Casimir bounds for Fe₄ as a sulfide-bridged chain

Sites 1, 4 are Fe³⁺ (s = 5/2); sites 2, 3 are Fe²⁺ (s = 2). H = Σ J Sᵢ·Sⱼ over 3 bonds (model values, cm⁻¹):
J = 250 on 1–2, 3–4
J = 50 on 2–3
Bound E₀, the lowest of its 900 energies, by splitting H into solvable pieces.

Bounds are rounded outwards (lower ones down, upper ones up). Gaps, the slack and its shares come from the printed numbers.

If H is a sum of pieces, E₀ is at least the sum of their lowest eigenvalues. S(A) sums the spins on the sites A, so S(A)² = Σ s(s+1) + 2Σ Sᵢ·Sⱼ. Two such spins of sizes a and b, coupled to c (written a ⊗ b → c), have S(A)·S(B) = [c(c+1) − a(a+1) − b(b+1)]/2. Images are under (1 4)(2 3).

Minimizing each bond, E₀ ≥ −2×250×2×(5/2 + 1) − 50×2×(2 + 1) = −3800. That would need S₂·S(1,3) = −7 − 6 = −13, below its minimum −11.

A star is a site with some of its neighbours. A linear program shares the couplings among stars:
  25 S₂·S(1,3) ≥ −25×2×(9/2 + 1) = −275; likewise S₃·S(2,4)
  225 S₁·S₂ ≥ −225×2×(5/2 + 1) = −1575; likewise S₃·S₄
Pairs in several pieces get their full J: 225 + 25 = 250 on 1–2; 2×25 = 50 on 2–3 (and pairs equivalent by symmetry). So E₀ ≥ −2×275 − 2×1575 = −3700.

Any state's mean energy bounds E₀ from above. A collinear state with 2, 4 down satisfies every bond and gives −2×1250 − 200 = −2700. In a coupled state Sᵢ acts as gᵢS(A) (projection theorem), with g = 1 at first. Joining A to B adds the energy K times the product S(A)·S(B), where K = Σ J gᵢgⱼ over the bonds between them:
  S₁ with S₂, 5/2 ⊗ 2 → 1/2: product (0.75 − 8.75 − 6)/2 = −7, K = 250, energy −1750; g scales by (8.75 − 7)/0.75 = 7/3 and −4/3.
  S(1,2) with S₄, 1/2 ⊗ 5/2 → 2: product (6 − 0.75 − 8.75)/2 = −1.75, K = 0, energy 0; g scales by (0.75 − 1.75)/6 = −1/6 and 7/6.
  S(1,2,4) with S₃, 2 ⊗ 2 → 0: product (0 − 6 − 6)/2 = −6, K = 50×(2/9) + 250×(7/6) = 2725/9, energy −5450/3.
So E₀ ≤ −1750 − 5450/3 = −10700/3, with S = 0.

method | certified E₀ | relative gap to −3599.2
3 bonds | ≥ −3800.0 | 5.6%
+ 2 stars | ≥ −3700.0 | 2.8%
+ mixtures of S(A)², S(B)², S(A)·S(B) (<0.1 s) | ≥ −3700.0 | 2.8%
SDP, ⟨O†O⟩ ≥ 0 for O linear in the spins (4 moments, <0.1 s) | ≥ −3922.9 | 9.0%
SDP, O quadratic (17 moments, <0.1 s) | ≥ −3602.0 | 0.078%
collinear | ≤ −2700.0 | 25%
coupled | ≤ −3566.6 | 0.91%
diagonalization (blocks ≤ 20, <0.1 s) | −3599.3 to −3599.2 | 0

Uncertified ⟨Sᵢ·Sⱼ⟩, averaged over images, in the ground state (coupled state in brackets): −6.94 (−7.00) on 1–2, −2.56 (−1.33) on 2–3. The last split's slack, −3599.2 + 3700 = 100.8, divides among its pieces by how far their means in that state (from unrounded correlations) exceed their minima:
piece | mean | minimum | share with images
25 S₂·S(1,3) | −237.5 | −275 | 74%
225 S₁·S₂ | −1562.2 | −1575 | 25%
Rounding makes the shares total 99%.

Diagonalization finds S = 0 for the ground state. It puts other total spins, led by 1, above −3536.7, so at least 62.5 cm⁻¹ higher.